Choosing operators to bound an observable: 7 electrons in 6 orbitals of the radical [CH]=NCF with its C3–F bond stretched to 2.85 Å

The radical C₂H₃FN (SMILES [CH]=NCF, with its heavy atoms numbered from the left), with its C3–F bond stretched from 1.38 to 2.85 Å. Bond lengths in Å: N–C3 1.40; C3–H7 1.10. We keep 7 electrons in 6 localized ROHF/6-31G orbitals of the doublet, and freeze the other 24. Filled in the mean field: 1 = σ(C3–F), 2 = σ(C3–H7), 3 = p(F). Half filled: 4 = sp(C1). Empty: 5 = π*(N–C3), 6 = σ*(C3–H7).

Let a_p and b_p remove an up and a down electron from orbital p, and E_pq = a_p†a_q + b_p†b_q. Then H = Σ h_pq E_pq + ½ Σ (pq|rs) (E_pq E_rs − δ_qr E_ps) is defined by these rounded integrals, with h_pq = h_qp and (pq|rs) = (qp|rs) = (rs|pq). Any others are set to zero. That can drop small repulsion integrals. With that and the rounding, this H is only a model of the active space. Energies are in millihartree.
h11 = −2950, h22 = −2490, h33 = −3110, h44 = −1591, h55 = −2088, h66 = −1571, h12 = −23, h14 = −146, h15 = 334, h16 = 20, h24 = 16, h25 = −42, h26 = −118, h34 = −12, h35 = −6, h36 = 5, h45 = 241, h46 = 28, h56 = −80
(11|11) = 670, (11|22) = 217, (11|33) = 685, (11|44) = 183, (11|55) = 316, (11|66) = 209, (22|22) = 702, (22|33) = 170, (22|44) = 209, (22|55) = 424, (22|66) = 639, (33|33) = 880, (33|44) = 165, (33|55) = 270, (33|66) = 165, (44|44) = 545, (44|55) = 262, (44|66) = 204, (55|55) = 480, (55|66) = 402, (66|66) = 638
(12|12) = 6, (13|13) = 36, (14|14) = 17, (15|15) = 106, (16|16) = 4, (25|25) = 32, (26|26) = 159, (35|35) = 6, (45|45) = 34, (56|56) = 21
(11|12) = 8, (11|14) = 69, (11|15) = −161, (11|16) = −14, (11|24) = −4, (11|25) = 14, (11|26) = 26, (11|34) = 5, (11|45) = −50, (11|56) = 10, (22|12) = −9, (22|14) = −23, (22|15) = 92, (22|16) = 18, (22|25) = −11, (22|26) = 15, (22|45) = −49, (22|46) = −12, (33|12) = 7, (33|14) = 79, (33|15) = −192, (33|16) = −16, (33|25) = 11, (33|26) = 13, (33|34) = 6, (33|45) = −45, (33|56) = 10, (44|14) = −34, (44|15) = 22, (44|24) = −6, (44|26) = 27, (44|45) = 61, (44|46) = 11, (55|12) = 6, (55|14) = −13, (55|15) = 67, (55|24) = −5, (55|25) = 10, (55|26) = 96, (55|45) = −47, (66|12) = −10, (66|14) = −22, (66|15) = 85, (66|16) = 18, (66|24) = 4, (66|25) = −10, (66|26) = −25, (66|45) = −46, (66|46) = −10
(12|25) = 13, (12|26) = 10, (12|56) = 8, (13|34) = 6, (13|35) = −14, (14|15) = −38, (14|26) = −7, (14|45) = −5, (15|16) = 8, (15|26) = 28, (15|56) = −4, (16|25) = 6, (16|26) = −7, (16|56) = 7, (24|25) = −8, (24|26) = −7, (24|56) = −5, (25|26) = 8, (25|45) = −6, (25|46) = −5, (25|56) = 22, (26|45) = −18, (26|46) = 4, (26|56) = −5, (46|56) = −5

E₀ is the lowest energy of this finite-basis H for 7 electrons with total spin 1/2. ⟨H⟩ is linear in the moments γ_pq = ⟨E_pq⟩ and Γ(pq|rs) = ⟨E_pq E_rs⟩ − δ_qr γ_ps, the spin-free one- and two-electron reduced density matrices (RDMs). As H is real, we can take the state to be real, with γ_pq = γ_qp and Γ(pq|rs) = Γ(rs|pq) = Γ(qp|sr). Minimizing ⟨H⟩ over all values of the moments that meet a chosen set of necessary conditions is a semidefinite program, and gives a lower bound (the variational 2-RDM method, or bootstrap).

Our operators are the excitations E_pq, the triplet excitations M_pq = √6 b_p†a_q, the singlet pairs S_pq = b_q a_p + b_p a_q, the triplet pairs T_pq = √6 a_q a_p, the hole pairs S† and T†, and c_p = √2 a_p and c†. The square roots only clear fractions. Averaging a state over all directions of its spin leaves γ and Γ unchanged, so we always do so, for trial states too. Then γ and Γ determine the averages of our operators' products. Normal ordering gives
⟨E_pq†E_rs⟩ = δ_pr γ_qs + Γ(qp|rs)
⟨S_pq†S_rs⟩ = Γ(pr|qs) + Γ(ps|qr)
⟨T_pq†T_rs⟩ = Γ(pr|qs) − Γ(ps|qr)
For holes, add 2δ_pq w_rs + 2δ_rs w_pq − δ_ps w_rq − δ_rq w_ps to each Γ(pq|rs), where w = δ − γ.

The N-representability conditions that we impose are:
- Sum rules, two for the number of electrons and one for the total spin: Σ γ_pp = 7, Σ_r Γ(pq|rr) = 6γ_pq and Σ Γ(pq|qp) = −12.
- Box bounds: 0 ≤ γ_pp ≤ 2, 0 ≤ Γ(pp|qq) ≤ 4, and any other γ is within ±1 and Γ within ±2.
- ⟨A†A⟩ ≥ 0 for each single operator A above.
- The square O†O has ⟨O†O⟩ ≥ 0 for every real combination O of the operators in a chosen basis, so that their moment matrix ⟨A†B⟩ is positive semidefinite. It has a block for each type of operator, and the constant 1 counts as type E. Complete blocks give the P (S, T), Q (S†, T†) and G (E, M) conditions.

This H is small enough to diagonalize, so we do that first. To make a trial state, we take the main kets of the exact lowest state, and optimize and round their amplitudes. This trial state, which we don't normalize, gives an upper bound. In its kets, pq creates the singlet pair a_p†b_q† + a_q†b_p†, pp creates a_p†b_p†, and a lone p creates a_p†.
ψ = 200|11 22 33 4⟩ − 51|22 33 55 4⟩ + 38|15 22 33 4⟩ + 31|22 33 44 1⟩ − 23|22 33 44 5⟩ − 18|11 33 66 4⟩ − 16|22 33 45 1⟩ + 13|11 22 35 4⟩ + 12|11 22 44 3⟩ + 7|11 22 33 5⟩ − 7|15 26 33 4⟩ + 6|16 22 33 4⟩ − 5|22 33 55 1⟩ − 5|22 33 56 4⟩ + 5|33 55 66 4⟩ − 4|11 26 33 4⟩ − 4|11 33 55 4⟩ − 4|15 33 66 4⟩ + 4|26 33 55 4⟩ − 3|11 22 45 3⟩ + 3|13 22 55 4⟩ − 3|16 25 33 4⟩ − 3|33 44 66 1⟩ + 2|14 22 33 6⟩ − 2|22 33 44 6⟩ − 2|26 33 44 1⟩ + 2|33 44 66 5⟩ + |11 26 33 5⟩ − |11 26 35 4⟩ − |11 33 56 4⟩ − |11 35 66 4⟩ − |11 44 66 3⟩ − |12 33 66 4⟩ + |13 22 44 5⟩ − |14 22 55 3⟩ − |15 22 44 3⟩ + |26 33 44 5⟩ + |26 33 45 1⟩ + |33 45 66 1⟩
Its energy is U ≈ −11190.123, and its correlation energy, counted from its first ket, is 52. The orbitals hold 1.75, 1.98, 1.99, 1.03, 0.23 and 0.02 electrons. By the gap we mean U minus the lower bound, and by a gain or loss a rise or fall of the lower bound. We also solve with complete blocks beforehand, and use that bound and E₀ to judge our progress and decide when to stop.

We want to bound X = γ15 in the lowest state with this number and spin. It is the density matrix's element between orbitals 1 and 5, and is 0.26 in ψ. That lowest state has ⟨H⟩ ≤ U, so we add that to the conditions, and find the least and the greatest X that they allow. We start from 72 operators, add 20 by a greedy search for the energy's bound, and drop 16 that add little to it. That gives this basis:
Block E: 1, E11, E15, E22, E26, E33, E45, E51, E55, E66
Block M: all but M53
Block S: all but S13, S23, S34, S35, S36 and S46
Block S†: S11†, S13†, S14†, S15†, S33†, S34†, S35†
Block T: T15, T16, T24, T26, T46, T56
Block T†: T13†, T34†, T35†

We first find the interval that complete blocks allow, so that we can stop if ours gets nearly as narrow. At each step we look for single operators or groups of up to three that would rule out the solution at either end, and shortlist them by cheap estimates that use ψ. We try each candidate by solving for both ends again, and keep the one that narrows the interval most per operator. Those that we show or work through are picked afterwards: the winner, the best for each end and for the energy, and a sample that favours the better ones. We give each with the lowest eigenvalue that its block would have at each end's solution, and with what it would gain for the energy's own lower bound. The ends are rounded outwards, and their rises and falls follow from the rounded ends. Choices are made before rounding, and ties or very near ties are broken arbitrarily. Gains, losses and computed bounds follow from the rounded gaps, so a very small gain or loss shows as zero. Moments, matrix entries, weights and other diagnostics are each rounded from unrounded values, so they can disagree in the last digits, or show as zero when small. Numbers are computed in floating point unless they are called proved. Proved bounds are also rounded outwards, and the proof rounds U up. By the minimizer we mean the optimal moments, taken near their analytic centre if they aren't unique.

Step 1. Now −0.706 ≤ X ≤ 0.523, and the gap is 70.9. We try 27 candidates, and show 10.
The solution with the least X has Γ(14|62) = 0.23 (0.00 in ψ; coefficient −14 in ⟨H⟩, counting every term with this moment). For A = E26, B = E14 and C = E15,
⟨A†A⟩ = γ66 + Γ(26|62) = 0.05
⟨A†B⟩ = Γ(14|62) = 0.23, ⟨B†B⟩ = γ44 + Γ(14|41) = 0.32
⟨A†C⟩ = Γ(15|62) = −0.09, ⟨B†C⟩ = γ45 + Γ(14|51) = 0.21, ⟨C†C⟩ = γ55 + Γ(15|51) = 0.88
So O = A − 0.6B + 0.2C has ⟨O†O⟩ = −0.16, against 0.10 in ψ.
add | eigenvalue at the least X | at the greatest | rise of the least X | fall of the greatest | gain for the energy
E14 | −0.15 | −0.016 | 0.093 | 0.006 | 6.0
E21 | −0.16 | −0.067 | 0.010 | 0.004 | 3.7
E24 | −0.038 | −0.11 | 0.001 | 0.004 | 1.4
E25, E44, E52 | −0.27 | −0.24 | 0.015 | 0.013 | 7.3
E34 | −0.080 | −0.10 | 0.005 | 0.002 | 1.5
E41 | −0.035 | −0.071 | 0.003 | 0.017 | 6.1
E54 | −0.10 | −0.11 | 0.029 | 0.013 | 6.8
E62 | −0.068 | −0.079 | 0.038 | 0.027 | 9.4
S46 | −0.11 | −0.16 | 0.003 | 0.003 | 0.4
S55† | −0.32 | −0.23 | 0.066 | 0.010 | 7.1
We keep E14, which moves an electron from sp(C1) to σ(C3–F).

Step 2. Now −0.613 ≤ X ≤ 0.517, and the gap is 64.9. We try 26 candidates, and show 6.
The solution with the greatest X has Γ(15|26) = −0.25 (−0.08 in ψ; coefficient 56 in ⟨H⟩), Γ(26|26) = −0.28 (−0.18 in ψ; coefficient 159 in ⟨H⟩), Γ(26|62) = −0.011 (0.002 in ψ; coefficient 159 in ⟨H⟩), γ11 = 1.63, γ22 = 1.92, γ66 = 0.057, Γ(15|51) = 0.24 and Γ(15|62) = 0.05. For O = E26 + 0.1 E51 + 0.1 E62,
⟨O†O⟩ = [γ66 + Γ(26|62)] + 0.01[γ11 + Γ(15|51)] + 0.01[γ22 + Γ(26|62)] + 0.2Γ(15|26) + 0.2Γ(26|26) + 0.02Γ(15|62) = 0.046 + 0.019 + 0.019 − 0.050 − 0.056 + 0.001 = −0.021, against 0.012 in ψ.
add | at the least | at the greatest | rise | fall | energy
E21, E25, E44 | −0.40 | −0.23 | 0.038 | 0.015 | 7.3
E24, E54, E62 | −0.17 | −0.24 | 0.116 | 0.049 | 17.4
E62 | −0.069 | −0.085 | 0.049 | 0.029 | 10.2
M53 | −0.34 | −0.16 | 0.004 | 0.002 | 0.3
S44† | −0.39 | −0.17 | 0.022 | 0.004 | 4.2
S55† | −0.23 | −0.21 | 0.043 | 0.007 | 4.2
We keep E62, which moves an electron from σ(C3–H7) to σ*(C3–H7).

Step 3. Now −0.564 ≤ X ≤ 0.488, and the gap is 54.7. We try 25 candidates, and show 6.
The solution with the least X has γ11 = 1.47 (1.75 in ψ) and Γ(33|33) = 1.27 (1.98 in ψ). For A = E21, B = E33 and C = E22,
⟨A†A⟩ = γ11 + Γ(12|21) = 0.04
⟨A†B⟩ = Γ(12|33) = −0.20, ⟨B†B⟩ = γ33 + Γ(33|33) = 2.91
⟨A†C⟩ = γ12 + Γ(12|22) = 0.03, ⟨B†C⟩ = Γ(22|33) = 3.23, ⟨C†C⟩ = γ22 + Γ(22|22) = 3.85
So O = A + 0.6B − 0.5C has ⟨O†O⟩ = −0.16, against 0.075 in ψ.
add | at the least | at the greatest | rise | fall | energy
E21 | −0.14 | −0.075 | 0.016 | 0.005 | 1.8
E41 | −0.042 | −0.045 | 0.016 | 0.022 | 7.8
E54 | −0.085 | −0.11 | 0.047 | 0.014 | 5.1
S44† | −0.41 | −0.17 | 0.021 | 0.004 | 4.0
S45† | −0.21 | −0.048 | 0.033 | 0.001 | 7.0
S55† | −0.26 | −0.21 | 0.048 | 0.006 | 4.0
We keep E54, which moves an electron from sp(C1) to π*(N–C3).

Step 4. Now −0.517 ≤ X ≤ 0.474, and the gap is 49.6. We try 26 candidates, and show 10.
The solution with the least X has γ15 = −0.52 (0.26 in ψ; coefficient 668 in ⟨H⟩). For A = S15†, B = S11† and C = S55†,
⟨A†A⟩ = 2 − γ11 − γ55 + Γ(11|55) + Γ(15|51) = 0.47
⟨A†B⟩ = −2γ15 + 2Γ(11|15) = 0.25, ⟨B†B⟩ = 4 − 4γ11 + 2Γ(11|11) = 0.16
⟨A†C⟩ = −2γ15 + 2Γ(15|55) = 0.84, ⟨B†C⟩ = 2Γ(15|15) = −0.02, ⟨C†C⟩ = 4 − 4γ55 + 2Γ(55|55) = 1.73
So O = A − 0.9B − 0.5C has ⟨O†O⟩ = −0.28, against 0.81 in ψ.
add | at the least | at the greatest | rise | fall | energy
E21 | −0.14 | −0.083 | 0.020 | 0.005 | 2.1
E25 | −0.14 | −0.15 | 0.024 | 0.013 | 4.9
E25, E44 | −0.33 | −0.26 | 0.024 | 0.013 | 4.9
E41 | −0.054 | −0.038 | 0.022 | 0.022 | 7.5
E46 | −0.029 | −0.052 | 0.009 | 0.006 | 1.7
S22†, S45†, S55† | −0.44 | −0.28 | 0.141 | 0.018 | 17.5
S55† | −0.27 | −0.20 | 0.049 | 0.005 | 4.0
T14† | −0.50 | −0.16 | 0.009 | 0.002 | 1.5
T23† | −0.37 | −0.052 | 0.009 | 0.000 | 1.1
T36† | −0.17 | −0.036 | 0.027 | 0.002 | 3.2
We keep S55†, which puts a singlet pair into π*(N–C3).

Step 5. Now −0.468 ≤ X ≤ 0.469, and the gap is 45.6. We try 26 candidates, and show 6.
The solution with the least X has Γ(11|11) = 1.120 (1.63 in ψ), γ11 = 1.537, γ44 = 1.22, γ55 = 0.66, Γ(14|15) = 0.228, Γ(44|55) = 0.67 and Γ(45|54) = 0.02. For O = S11† − 0.5 S45†,
⟨O†O⟩ = [4 − 4γ11 + 2Γ(11|11)] + 0.25[2 − γ44 − γ55 + Γ(44|55) + Γ(45|54)] − 2Γ(14|15) = 0.092 + 0.203 − 0.456 = −0.161, against 0.29 in ψ.
add | at the least | at the greatest | rise | fall | energy
E12, E25, E44 | −0.42 | −0.25 | 0.043 | 0.013 | 5.5
E21, E25, E44 | −0.46 | −0.28 | 0.047 | 0.016 | 7.0
E25 | −0.14 | −0.13 | 0.025 | 0.011 | 4.6
E41 | −0.077 | −0.045 | 0.019 | 0.020 | 8.1
S22† | −0.13 | −0.14 | 0.003 | 0.007 | 1.7
S45† | −0.27 | −0.051 | 0.076 | 0.002 | 11.2
We keep S45†, which puts a singlet pair into sp(C1) and π*(N–C3).

Step 6. Now −0.392 ≤ X ≤ 0.467, and the gap is 34.4. We try 27 candidates, and show 7.
The solution with the least X has Γ(11|33) = 2.18 (3.48 in ψ) and γ15 = −0.39 (0.26 in ψ; coefficient 668 in ⟨H⟩). For A = T13†, B = T36† and C = T35†,
⟨A†A⟩ = 6 − 3γ11 − 3γ33 + Γ(11|33) − Γ(13|31) = 0.09
⟨A†B⟩ = 3γ16 + Γ(13|36) − Γ(16|33) = −0.70, ⟨B†B⟩ = 6 − 3γ33 − 3γ66 + Γ(33|66) − Γ(36|63) = 1.92
⟨A†C⟩ = 3γ15 + Γ(13|35) − Γ(15|33) = −0.32, ⟨B†C⟩ = −3γ56 + Γ(33|56) − Γ(35|63) = −0.40, ⟨C†C⟩ = 6 − 3γ33 − 3γ55 + Γ(33|55) − Γ(35|53) = 1.11
So O = A + 0.4B + 0.3C has ⟨O†O⟩ = −0.35, against 0.006 in ψ.
add | at the least | at the greatest | rise | fall | energy
E24 | −0.30 | −0.22 | 0.027 | 0.006 | 2.7
E25 | −0.15 | −0.13 | 0.033 | 0.013 | 6.3
E25, E44, E52 | −0.42 | −0.25 | 0.043 | 0.014 | 6.9
E41 | −0.054 | −0.047 | 0.018 | 0.021 | 2.3
S25† | −0.035 | −0.10 | 0.001 | 0.009 | 0.8
T14†, T23†, T45† | −0.74 | −0.15 | 0.027 | 0.003 | 3.6
T36† | −0.29 | −0.028 | 0.080 | 0.002 | 3.3
We keep T36†, which puts a triplet pair into p(F) and σ*(C3–H7).

Step 7. Now −0.312 ≤ X ≤ 0.465, and the gap is 31.1. We try 27 candidates, and show 7.
The solution with the greatest X has Γ(14|26) = 0.189 (0.02 in ψ; coefficient −14 in ⟨H⟩), γ11 = 1.63, γ22 = 1.95, γ66 = 0.041, Γ(14|41) = −0.72, Γ(14|62) = −0.04, Γ(26|26) = −0.22 and Γ(26|62) = 0.000. For O = E26 − 0.2 E41 + 0.1 E62,
⟨O†O⟩ = [γ66 + Γ(26|62)] + 0.04[γ11 + Γ(14|41)] + 0.01[γ22 + Γ(26|62)] − 0.4Γ(14|26) + 0.2Γ(26|26) − 0.04Γ(14|62) = 0.041 + 0.036 + 0.020 − 0.076 − 0.044 + 0.002 = −0.021, against 0.036 in ψ.
add | at the least | at the greatest | rise | fall | energy
E12 | −0.085 | −0.0078 | 0.016 | 0.005 | 2.1
E25 | −0.15 | −0.13 | 0.040 | 0.012 | 6.1
E25, E43, E44 | −0.45 | −0.22 | 0.044 | 0.013 | 7.4
E25, E44, E52 | −0.44 | −0.24 | 0.050 | 0.013 | 6.8
E41 | −0.047 | −0.051 | 0.018 | 0.020 | 2.4
S25† | −0.045 | −0.10 | 0.003 | 0.009 | 1.0
S44† | −0.48 | −0.18 | 0.049 | 0.006 | 3.9
We keep S44†, which puts a singlet pair into sp(C1).

Step 8. Now −0.263 ≤ X ≤ 0.459, and the gap is 27.16. We try 27 candidates, and show 9.
The solution with the greatest X has Γ(25|52) = −0.35 (−0.22 in ψ; coefficient 32 in ⟨H⟩) and Γ(11|25) = −0.15 (0.00 in ψ; coefficient 28 in ⟨H⟩). For A = E25, B = E45, C = E11 and D = E22,
⟨A†A⟩ = γ55 + Γ(25|52) = 0.019
⟨A†B⟩ = Γ(25|54) = 0.103, ⟨B†B⟩ = γ55 + Γ(45|54) = 0.17
⟨A†C⟩ = Γ(11|25) = −0.15, ⟨B†C⟩ = Γ(11|45) = −0.02, ⟨C†C⟩ = γ11 + Γ(11|11) = 3.00
⟨A†D⟩ = γ25 + Γ(22|25) = −0.02, ⟨B†D⟩ = Γ(22|45) = −0.05, ⟨C†D⟩ = Γ(11|22) = 3.25, ⟨D†D⟩ = γ22 + Γ(22|22) = 3.86
So O = A − 0.5B + 0.4C − 0.3D has ⟨O†O⟩ = −0.11, against 0.083 in ψ.
add | at the least | at the greatest | rise | fall | energy
E24 | −0.20 | −0.20 | 0.024 | 0.005 | 1.83
E25 | −0.16 | −0.11 | 0.048 | 0.010 | 5.37
E25, E43 | −0.38 | −0.13 | 0.050 | 0.012 | 6.27
E25, E44, E46 | −0.37 | −0.23 | 0.053 | 0.018 | 6.67
E34 | −0.14 | −0.079 | 0.008 | 0.001 | 0.80
E41 | −0.039 | −0.046 | 0.015 | 0.015 | 1.99
E56 | −0.016 | −0.017 | 0.003 | 0.002 | 0.23
M53 | −0.35 | −0.018 | 0.004 | 0.000 | 0.26
S46† | −0.017 | −0.047 | 0.004 | 0.003 | 0.81
We keep E25, which moves an electron from π*(N–C3) to σ(C3–H7).

Step 9. Now −0.215 ≤ X ≤ 0.449, and the gap is 21.79. We try 27 candidates, and show 11.
The solution with the greatest X has Γ(14|26) = 0.191 (0.02 in ψ; coefficient −14 in ⟨H⟩), γ11 = 1.66, γ22 = 1.95, γ66 = 0.040, Γ(14|41) = −0.77, Γ(14|62) = −0.04, Γ(26|26) = −0.22 and Γ(26|62) = 0.000. For O = E26 − 0.2 E41 + 0.1 E62,
⟨O†O⟩ = [γ66 + Γ(26|62)] + 0.04[γ11 + Γ(14|41)] + 0.01[γ22 + Γ(26|62)] − 0.4Γ(14|26) + 0.2Γ(26|26) − 0.04Γ(14|62) = 0.040 + 0.036 + 0.020 − 0.076 − 0.044 + 0.002 = −0.022, against 0.036 in ψ.
add | at the least | at the greatest | rise | fall | energy
E12, E21 | −0.15 | −0.046 | 0.024 | 0.005 | 1.57
E12, E44 | −0.13 | −0.019 | 0.018 | 0.002 | 1.11
E21 | −0.10 | −0.046 | 0.019 | 0.005 | 1.52
E21, E34 | −0.11 | −0.14 | 0.026 | 0.007 | 2.25
E24 | −0.21 | −0.079 | 0.016 | 0.003 | 0.87
E41 | −0.042 | −0.050 | 0.013 | 0.016 | 1.47
E44, E46 | −0.074 | −0.15 | 0.005 | 0.008 | 1.30
S22† | −0.18 | −0.16 | 0.018 | 0.014 | 2.15
S46† | −0.022 | −0.050 | 0.004 | 0.004 | 0.63
T23† | −0.36 | −0.042 | 0.012 | 0.001 | 0.91
T24† | −0.12 | −0.10 | 0.001 | 0.001 | 0.08
We keep S22†, which puts a singlet pair into σ(C3–H7).

Step 10. Now −0.197 ≤ X ≤ 0.435, and the gap is 19.64. We try 28 candidates, and show 8.
The solution with the greatest X has Γ(14|26) = 0.187 (0.02 in ψ; coefficient −14 in ⟨H⟩), γ11 = 1.67, γ22 = 1.96, γ66 = 0.039, Γ(14|41) = −0.80, Γ(14|62) = −0.04, Γ(26|26) = −0.22 and Γ(26|62) = 0.001. For O = E26 − 0.2 E41 + 0.1 E62,
⟨O†O⟩ = [γ66 + Γ(26|62)] + 0.04[γ11 + Γ(14|41)] + 0.01[γ22 + Γ(26|62)] − 0.4Γ(14|26) + 0.2Γ(26|26) − 0.04Γ(14|62) = 0.040 + 0.035 + 0.020 − 0.075 − 0.044 + 0.002 = −0.022, against 0.036 in ψ.
add | at the least | at the greatest | rise | fall | energy
E21, E44, E46 | −0.16 | −0.18 | 0.023 | 0.013 | 2.69
E41 | −0.054 | −0.048 | 0.016 | 0.016 | 1.60
E44, E46 | −0.088 | −0.15 | 0.006 | 0.008 | 1.22
S23† | −0.13 | −0.030 | 0.003 | 0.000 | 0.52
S25† | −0.074 | −0.046 | 0.006 | 0.002 | 0.42
S46† | −0.024 | −0.047 | 0.004 | 0.004 | 0.57
S66† | −0.047 | −0.022 | 0.013 | 0.002 | 0.90
T14, T35, T45 | −0.14 | −0.020 | 0.003 | 0.000 | 0.08
We keep E41, which moves an electron from σ(C3–F) to sp(C1).

Step 11. Now −0.181 ≤ X ≤ 0.419, and the gap is 18.04. We try 30 candidates, and show 9.
The solution with the least X has γ46 = −0.090 (−0.01 in ψ; coefficient 56 in ⟨H⟩), Γ(14|45) = 0.369 (0.00 in ψ; coefficient −10 in ⟨H⟩), Γ(14|41) = −1.055 (−0.93 in ψ; coefficient 17 in ⟨H⟩), γ44 = 1.232, γ66 = 0.055, Γ(14|61) = 0.056, Γ(16|45) = 0.062, Γ(16|61) = −0.046 and Γ(45|54) = 0.21. For O = E16 + 0.5 E14 − 0.2 E54,
⟨O†O⟩ = [γ66 + Γ(16|61)] + 0.25[γ44 + Γ(14|41)] + 0.04[γ44 + Γ(45|54)] + [γ46 + Γ(14|61)] − 0.4Γ(16|45) − 0.2Γ(14|45) = 0.009 + 0.044 + 0.058 − 0.034 − 0.025 − 0.074 = −0.022, against 0.062 in ψ.
add | at the least | at the greatest | rise | fall | energy
E16 | −0.054 | −0.0072 | 0.008 | 0.000 | 0.27
E24 | −0.20 | −0.073 | 0.018 | 0.002 | 0.80
E34 | −0.10 | −0.062 | 0.006 | 0.001 | 0.89
E46 | −0.036 | −0.064 | 0.007 | 0.009 | 1.33
E56 | −0.020 | −0.013 | 0.008 | 0.002 | 0.45
M53 | −0.16 | −0.0078 | 0.004 | 0.000 | 0.25
S16† | −0.028 | −0.013 | 0.008 | 0.003 | 1.28
S36† | −0.056 | −0.0042 | 0.021 | 0.000 | 0.43
T24† | −0.079 | −0.066 | 0.000 | 0.000 | 0.15
We keep S36†, which puts a singlet pair into p(F) and σ*(C3–H7).

Step 12. Now −0.160 ≤ X ≤ 0.419, and the gap is 17.61. We try 29 candidates, and show 8.
The solution with the greatest X has Γ(44|46) = −0.14 (−0.01 in ψ; coefficient 22 in ⟨H⟩) and Γ(46|64) = −0.036 (−0.012 in ψ; coefficient 0 in ⟨H⟩). For A = E46, B = E21 and C = E44,
⟨A†A⟩ = γ66 + Γ(46|64) = 0
⟨A†B⟩ = Γ(12|46) = −0.004, ⟨B†B⟩ = γ11 + Γ(12|21) = 0.01
⟨A†C⟩ = γ46 + Γ(44|46) = −0.17, ⟨B†C⟩ = Γ(12|44) = 0.11, ⟨C†C⟩ = γ44 + Γ(44|44) = 1.06
So O = A − 0.4B + 0.2C has ⟨O†O⟩ = −0.038, against 0.054 in ψ.
add | at the least | at the greatest | rise | fall | energy
E21, E34 | −0.14 | −0.11 | 0.026 | 0.006 | 1.85
E21, E44 | −0.15 | −0.10 | 0.016 | 0.005 | 1.21
E21, E44, E46 | −0.17 | −0.18 | 0.024 | 0.014 | 2.72
E24 | −0.24 | −0.074 | 0.022 | 0.003 | 0.92
E46 | −0.033 | −0.065 | 0.008 | 0.009 | 1.39
S24† | −0.11 | −0.080 | 0.008 | 0.001 | 0.37
T35, T45 | −0.064 | −0.0058 | 0.001 | 0.000 | 0.01
T23† | −0.42 | −0.014 | 0.018 | 0.000 | 0.89
We keep E24, which moves an electron from sp(C1) to σ(C3–H7).

Step 13. Now −0.138 ≤ X ≤ 0.416, and the gap is 16.69. We try 27 candidates, and show 11.
The solution with the greatest X has Γ(46|64) = −0.036 (−0.012 in ψ; coefficient 0 in ⟨H⟩), Γ(33|46) = −0.061 (−0.01 in ψ; coefficient 0 in ⟨H⟩), Γ(11|46) = 0.017 (−0.005 in ψ; coefficient 0 in ⟨H⟩), γ11 = 1.68, γ33 = 1.99, γ66 = 0.036, Γ(11|11) = 1.45, Γ(11|33) = 3.34 and Γ(33|33) = 1.99. For O = E46 − 0.2 E11 + 0.2 E33,
⟨O†O⟩ = [γ66 + Γ(46|64)] + 0.04[γ11 + Γ(11|11)] + 0.04[γ33 + Γ(33|33)] − 0.4Γ(11|46) + 0.4Γ(33|46) − 0.08Γ(11|33) = 0.0000 + 0.1252 + 0.1592 − 0.0068 − 0.0244 − 0.2672 = −0.0140, against 0.024 in ψ.
add | at the least | at the greatest | rise | fall | energy
E13 | −0.13 | −0.0014 | 0.005 | 0.000 | 0.10
E21 | −0.052 | −0.036 | 0.016 | 0.004 | 1.16
E34 | −0.14 | −0.062 | 0.011 | 0.001 | 0.67
E35 | −0.093 | −0.031 | 0.003 | 0.000 | 0.22
E35, E43, E46 | −0.17 | −0.073 | 0.031 | 0.011 | 2.65
E46 | −0.056 | −0.071 | 0.017 | 0.009 | 1.81
S12† | −0.022 | −0.035 | 0.001 | 0.001 | 0.10
S24† | −0.021 | −0.033 | 0.001 | 0.000 | 0.29
S66† | −0.045 | −0.029 | 0.017 | 0.003 | 0.91
T14† | −0.43 | −0.039 | 0.018 | 0.001 | 0.97
T24† | −0.11 | −0.075 | 0.002 | 0.000 | 0.21
We keep E46, which moves an electron from σ*(C3–H7) to sp(C1).

Step 14. Now −0.121 ≤ X ≤ 0.407, and the gap is 14.88. We try 28 candidates, and show 8.
The solution with the greatest X has Γ(12|25) = −0.42 (−0.26 in ψ; coefficient 26 in ⟨H⟩) and γ14 = 0.02 (−0.11 in ψ; coefficient −292 in ⟨H⟩). For A = E21, B = E24 and C = E25,
⟨A†A⟩ = γ11 + Γ(12|21) = 0.010
⟨A†B⟩ = γ14 + Γ(12|24) = 0.017, ⟨B†B⟩ = γ44 + Γ(24|42) = 0.015
⟨A†C⟩ = γ15 + Γ(12|25) = −0.017, ⟨B†C⟩ = γ45 + Γ(24|52) = 0.005, ⟨C†C⟩ = γ55 + Γ(25|52) = 0.013
So O = A − 0.7B + 0.7C has ⟨O†O⟩ = −0.029, against 0.031 in ψ.
add | at the least | at the greatest | rise | fall | energy
E21 | −0.058 | −0.033 | 0.015 | 0.005 | 1.15
E65 | −0.016 | −0.0082 | 0.025 | 0.003 | 0.97
S23, S35, S36 | −0.046 | −0.0020 | 0.003 | 0.001 | 0.19
S12†, S56† | −0.044 | −0.054 | 0.013 | 0.008 | 1.28
S56† | −0.043 | −0.020 | 0.012 | 0.005 | 1.22
S66† | −0.046 | −0.032 | 0.019 | 0.004 | 0.96
T15† | −0.13 | −0.00014 | 0.001 | 0.000 | 0.03
T23† | −0.11 | −0.0093 | 0.002 | 0.001 | 0.38
We keep E65, which moves an electron from π*(N–C3) to σ*(C3–H7).

Step 15. Now −0.096 ≤ X ≤ 0.404, and the gap is 13.91. We try 27 candidates, and show 6.
The solution with the greatest X has Γ(14|22) = 0.02 (−0.22 in ψ; coefficient −46 in ⟨H⟩) and Γ(11|33) = 3.35 (3.48 in ψ). For A = S13†, B = S24†, C = S12† and D = S56†,
⟨A†A⟩ = 2 − γ11 − γ33 + Γ(11|33) + Γ(13|31) = 0.001
⟨A†B⟩ = Γ(12|34) + Γ(14|32) = −0.034, ⟨B†B⟩ = 2 − γ22 − γ44 + Γ(22|44) + Γ(24|42) = 0.007
⟨A†C⟩ = −γ23 + Γ(11|23) + Γ(12|31) = −0.001, ⟨B†C⟩ = −γ14 + Γ(12|24) + Γ(14|22) = 0.011, ⟨C†C⟩ = 2 − γ11 − γ22 + Γ(11|22) + Γ(12|21) = 0.02
⟨A†D⟩ = Γ(15|36) + Γ(16|35) = 0.01, ⟨B†D⟩ = Γ(25|46) + Γ(26|45) = 0.04, ⟨C†D⟩ = Γ(15|26) + Γ(16|25) = −0.16, ⟨D†D⟩ = 2 − γ55 − γ66 + Γ(55|66) + Γ(56|65) = 1.69
So O = A + B − 0.4C − 0.1D has ⟨O†O⟩ = −0.071, against 0.021 in ψ.
add | at the least | at the greatest | rise | fall | energy
E21 | −0.062 | −0.035 | 0.017 | 0.005 | 1.27
S23, S35, S36 | −0.047 | −0.0022 | 0.003 | 0.001 | 0.15
S35, S36, S46 | −0.047 | −0.015 | 0.003 | 0.001 | 0.14
S12†, S24†, S56† | −0.069 | −0.065 | 0.017 | 0.008 | 1.70
S66† | −0.045 | −0.028 | 0.017 | 0.003 | 0.85
T15† | −0.12 | −0.00047 | 0.001 | 0.000 | 0.03
We keep E21, which moves an electron from σ(C3–F) to σ(C3–H7).

Step 16. Now −0.079 ≤ X ≤ 0.399, and the gap is 12.64. We try 28 candidates, and show 8.
The solution with the greatest X has Γ(12|42) = −0.030 (0.000 in ψ; coefficient 0 in ⟨H⟩) and Γ(22|22) = 1.956 (1.973 in ψ). For A = S22†, B = S14† and C = S66†,
⟨A†A⟩ = 4 − 4γ22 + 2Γ(22|22) = 0.053
⟨A†B⟩ = 2Γ(12|42) = −0.061, ⟨B†B⟩ = 2 − γ11 − γ44 + Γ(11|44) + Γ(14|41) = 0.14
⟨A†C⟩ = 2Γ(26|26) = −0.403, ⟨B†C⟩ = 2Γ(16|46) = 0.01, ⟨C†C⟩ = 4 − 4γ66 + 2Γ(66|66) = 3.92
So O = A + 0.4B + 0.1C has ⟨O†O⟩ = −0.014, against 0.012 in ψ.
add | at the least | at the greatest | rise | fall | energy
E34 | −0.20 | −0.061 | 0.011 | 0.002 | 0.54
E61 | −0.0045 | −0.015 | 0.001 | 0.004 | 0.37
S16† | −0.035 | −0.012 | 0.011 | 0.004 | 1.09
S25† | −0.076 | −0.0087 | 0.004 | 0.001 | 0.17
S56† | −0.036 | −0.019 | 0.011 | 0.005 | 0.95
S66† | −0.040 | −0.029 | 0.015 | 0.004 | 0.81
T12, T13, T25 | −0.0047 | −0.017 | 0.000 | 0.004 | 0.14
T12, T25, T35 | −0.0041 | −0.016 | 0.000 | 0.004 | 0.13
We keep S66†, which puts a singlet pair into σ*(C3–H7).

Step 17. Now −0.064 ≤ X ≤ 0.395, and the gap is 11.83. We try 28 candidates, and show 8.
The solution with the least X has Γ(11|34) = −0.60 (−0.10 in ψ; coefficient 10 in ⟨H⟩) and Γ(13|41) = 0.39 (0.05 in ψ; coefficient 0 in ⟨H⟩). For A = T13† and B = T14†,
⟨A†A⟩ = 6 − 3γ11 − 3γ33 + Γ(11|33) − Γ(13|31) = 0.04
⟨A†B⟩ = −3γ34 + Γ(11|34) − Γ(13|41) = −0.41, ⟨B†B⟩ = 6 − 3γ11 − 3γ44 + Γ(11|44) − Γ(14|41) = 0.17
So O = A + 0.9B has ⟨O†O⟩ = −0.56, against 0.28 in ψ.
add | at the least | at the greatest | rise | fall | energy
E13 | −0.14 | −0.0021 | 0.007 | 0.000 | 0.03
E43 | −0.11 | −0.013 | 0.006 | 0.002 | 0.47
E56 | −0.011 | −0.0069 | 0.010 | 0.004 | 0.67
E61 | −0.0052 | −0.017 | 0.002 | 0.004 | 0.44
M53 | −0.11 | −0.0088 | 0.005 | 0.001 | 0.12
S16† | −0.031 | −0.012 | 0.012 | 0.004 | 1.16
T14† | −0.36 | −0.032 | 0.017 | 0.002 | 0.70
S56† | −0.033 | −0.019 | 0.014 | 0.005 | 1.03
We keep T14†, which puts a triplet pair into σ(C3–F) and sp(C1).

Step 18. Now −0.047 ≤ X ≤ 0.393, and the gap is 11.13. We try 29 candidates, and show 9.
The solution with the least X has γ15 = −0.05 (0.26 in ψ; coefficient 668 in ⟨H⟩). For A = S15†, B = S11† and C = S16†,
⟨A†A⟩ = 2 − γ11 − γ55 + Γ(11|55) + Γ(15|51) = 0.079
⟨A†B⟩ = −2γ15 + 2Γ(11|15) = 0.078, ⟨B†B⟩ = 4 − 4γ11 + 2Γ(11|11) = 0.131
⟨A†C⟩ = −γ56 + Γ(11|56) + Γ(15|61) = −0.047, ⟨B†C⟩ = −2γ16 + 2Γ(11|16) = 0.059, ⟨C†C⟩ = 2 − γ11 − γ66 + Γ(11|66) + Γ(16|61) = 0.160
So O = A − 0.8B + 0.6C has ⟨O†O⟩ = −0.017, against 0.080 in ψ.
add | at the least | at the greatest | rise | fall | energy
E61 | −0.0060 | −0.016 | 0.002 | 0.004 | 0.41
S35 | −0.092 | −0.00046 | 0.006 | 0.000 | 0.12
S12† | −0.10 | −0.026 | 0.002 | 0.001 | 0.15
S16† | −0.032 | −0.010 | 0.012 | 0.004 | 1.05
S56† | −0.035 | −0.018 | 0.014 | 0.004 | 0.97
T12, T25 | −0.0041 | −0.014 | 0.001 | 0.004 | 0.21
T25, T35 | −0.0070 | −0.010 | 0.002 | 0.003 | 0.13
T23† | −0.12 | −0.010 | 0.002 | 0.000 | 0.10
T45† | −0.14 | −0.00021 | 0.001 | 0.000 | 0.03
We keep S56†, which puts a singlet pair into π*(N–C3) and σ*(C3–H7).

Step 19. Now −0.033 ≤ X ≤ 0.389, and the gap is 10.16. We try 30 candidates, and show 7.
add | at the least | at the greatest | rise | fall | energy
E34 | −0.11 | −0.014 | 0.003 | 0.001 | 0.03
E53 | −0.040 | −0.0027 | 0.004 | 0.001 | 0.13
E61 | −0.0017 | −0.014 | 0.001 | 0.003 | 0.23
M53 | −0.14 | −0.0088 | 0.004 | 0.001 | 0.10
S35 | −0.088 | −0.00026 | 0.006 | 0.000 | 0.10
S16† | −0.041 | −0.0061 | 0.016 | 0.002 | 0.82
T45† | −0.17 | −0.000070 | 0.001 | 0.000 | 0.03
We keep S16†, which puts a singlet pair into σ(C3–F) and σ*(C3–H7).

Step 20. Now −0.017 ≤ X ≤ 0.387, and the gap is 9.34. We try 28 candidates, and show 7.
add | at the least | at the greatest | rise | fall | energy
E43 | −0.11 | −0.0067 | 0.002 | 0.001 | 0.13
E56 | −0.023 | −0.0067 | 0.008 | 0.003 | 0.46
S24† | −0.040 | −0.019 | 0.007 | 0.001 | 0.36
S25† | −0.044 | −0.017 | 0.005 | 0.001 | 0.19
T12, T13, T25 | −0.015 | −0.014 | 0.003 | 0.004 | 0.27
T25 | −0.0068 | −0.0067 | 0.003 | 0.003 | 0.24
T23† | −0.074 | −0.0071 | 0.000 | 0.000 | 0.04
We keep E56, which moves an electron from σ*(C3–H7) to π*(N–C3).

Step 21. Now −0.009 ≤ X ≤ 0.384, and the gap is 8.88. We try 28 candidates, and show 8.
add | at the least | at the greatest | rise | fall | energy
E12 | −0.0073 | −0.011 | 0.004 | 0.004 | 0.45
E61 | −0.0027 | −0.011 | 0.001 | 0.003 | 0.11
S23† | −0.080 | −0.029 | 0.000 | 0.000 | 0.02
S25† | −0.042 | −0.021 | 0.006 | 0.000 | 0.22
T13, T23 | −0.016 | −0.0049 | 0.000 | 0.001 | 0.08
T23, T25 | −0.016 | −0.010 | 0.006 | 0.005 | 0.55
T12† | −0.049 | −0.0031 | 0.000 | 0.000 | 0.00
T26† | 0 | −0.018 | 0.000 | 0.000 | 0.00
We keep E12, which moves an electron from σ(C3–H7) to σ(C3–F).

We have added 21 operators. We stop here to keep the program small. A greedy search for the energy's bound, in which we allow larger groups, would have added E14, E21, E25, E41, E46, E54, E62, S16†, S22†, S25†, S36†, S44†, S45†, S55†, S56†, S66†, T23, T25, T14†, T23† and T36† instead.
basis | least X | greatest X | energy's gap
chosen for X | −0.01 | 0.38 | 8.43
chosen for the energy | −0.03 | 0.39 | 9.04
complete | 0.05 | 0.36 | 5.76

For a proof, we bound H + fX from below with our basis, where 1/|f| is about the multiplier of the energy condition at each end. The certificates, rounded to rational numbers and verified in exact arithmetic, prove that in every state with this number and spin:
⟨H⟩ + 61X ≥ −11190.5, so ⟨H⟩ ≤ −11190.1 gives X ≥ −0.01.
⟨H⟩ − 130X ≥ −11239.5, so ⟨H⟩ ≤ −11190.1 gives X ≤ 0.38.
So we have proved −0.01 ≤ X ≤ 0.38 in the lowest state of this H with this number and spin. The exact state from our earlier diagonalization has X ≈ 0.25.